A spin glass with unequal bonds on the honeycomb lattice, repeating every 24 sites

The infinite honeycomb lattice consists of the integer points (x, y) with x − y not divisible by 3, with metric R² = x² + xy + y². Spins σ = ±1 have H = −Σ J σσ′, with bonds on the pairs at R² = 1. The couplings have periods (4,4) and (−3,6). A cell's sites are a (1,0), b (0,1), c (2,1), d (0,2), e (1,2), f (3,2), g (−1,3), h (1,3), i (2,3), j (4,3), k (−1,4), l (0,4), m (2,4), n (3,4), o (−2,5), p (0,5), q (1,5), r (3,5), s (−1,6), t (1,6), u (2,6), v (0,7), w (2,7), x (1,8). Two letters name a bond, which may cross into the next cell. Unless listed, J = 1.

Sample 1: J = −1 on hl; J = −2 on im; J = 2 on ab, ao, dg, ko, lp, tv; J = 3 on ce, eh, gk, jn, pq, ru, tu, wx.
Sample 2: J = −1 on hi, jx, kl, pq; J = −2 on cs, eh, hl, ps, qt, uw; J = 2 on cv, dg, wx; J = 3 on ao, fi, fx, jo, tu.
Sample 3: J = −1 on br, wx; J = −2 on bd; J = 2 on cv, fv, hl; J = −3 on kl, lp, tu; J = 3 on fx, gk, uw.
Sample 4: J = −1 on fi, lp, nr, ps; J = 2 on ab, ao, cv, gw, tu, tv; J = −3 on br, gk, ko, uw; J = 3 on eh, fv, hi, jx, wx.

Bound each sample's ground-state energy per cell, E₀, over all configurations of the infinite lattice.

Per cell, E = −S + 2W, where S is the sum of the strengths |J|, and W is that sum over the broken (positive) terms. A loop with a negative product of J is frustrated: it must break a bond. If such loops are weighted so that those through each term add to at most its strength, their total weight is at most W. Those tried here repeat no letter, and loops must close in the infinite lattice.

Sample 1 has S = 59. Its shortest candidates have 6 terms (dehlkg, fimnjx), and the best weights give W ≥ 2. Breaking de, fi in every cell would pay for these, but gives abdgklhecs no break. Allowing up to 10, 12 terms (14, 26 candidates) gives 17/6, 3.
The certificate puts weight 1/2 on dehlkg, abdgklhecs, cehimnjxfv, fimqturnjx, aokgdehimqps, fimnjokgwutv. So E₀ ≥ −59 + 2·3 = −53.
Setting σ = +1 on the whole cell breaks hl, im, so W = 3 and E₀ = −53. The shortest loops proved 67% of W. A ground state can break terms with spare strength only at zero density, and here these are ab, ao, bd, br, ce, cs, cv, dg, eh, gk, gw, jn, jo, ko, lp, nr, pq, ps, qt, ru, tu, tv, uw, wx.

Sample 2 has S = 55. Its shortest candidates have 6 terms (abdecs, bdgwur, dehlkg, fimnjx, fvtuwx, gkojxw, himqpl, mnrutq), and the best weights give W ≥ 9/2. Breaking bd, fv, gk in every cell and im, mn, mq in 1/2 of the cells would pay for these, but gives cehifxwutv no break. Allowing up to 10 terms (26 candidates) gives 5.
The certificate puts weight 1/2 on abdecs, bdgwur, dehlkg, fvtuwx, fimnjx, gkojxw, himqpl, mnrutq, cspqtuwxfv, cehifxwutv. So E₀ ≥ −55 + 2·5 = −45.
Setting σ = −1 only on c, e, f, i, l, p, t, u, v, x breaks de, im, ru, wx, so W = 5 and E₀ = −45. The shortest loops proved 90% of W. Strength is spare on ab, ao, as, br, cs, cv, dg, eh, fi, fx, hl, jn, jo, kl, ko, lp, nr, ps, qt, tu.

Sample 3 has S = 52. Its shortest candidates have 6 terms (abdecs, abrnjo, dehlkg, gkojxw, himqpl, mnrutq), and the best weights give W ≥ 3.
The certificate puts weight 1 on abrnjo, dehlkg, himqpl. So E₀ ≥ −52 + 2·3 = −46.
Setting σ = +1 only on d, g, k, o, p, q, s, t, v, x, and reversing all spins with each step of (4,4) or (−3,6), breaks de, jo, mq, so W = 3 and E₀ = −46. Strength is spare on as, bd, ce, cs, cv, fi, fv, fx, gk, gw, jx, kl, ko, lp, mn, ps, qt, ru, tu, tv, uw, wx.

Sample 4 has S = 60. Its shortest candidates have 6 terms (aoklps, cehifv, cspqtv, dehlkg, fimnjx, fvtuwx, himqpl, mnrutq), and the best weights give W ≥ 9/2. Breaking fi, fx, qt in every cell and hl, kl, lp in 1/2 of the cells would pay for these, but gives aokgdehimqps no break. Allowing up to 10, 12 terms (22, 38 candidates) gives 9/2, 5.
The certificate puts weight 1 on fvtuwx; 1/2 on aoklps, cspqtv, cehifv, dehlkg, himqpl, mnrutq, abdehifvcs, cehimnjxwutv. So E₀ ≥ −60 + 2·5 = −50.
Setting σ = +1 only on k, p, r, u breaks fi, kl, pq, tu, so W = 5 and E₀ = −50. The shortest loops proved 90% of W. Strength is spare on ab, ao, bd, br, dg, eh, fv, gk, gw, hi, jn, jo, jx, ko, nr, ru, uw, wx.

All this took 0.7 s.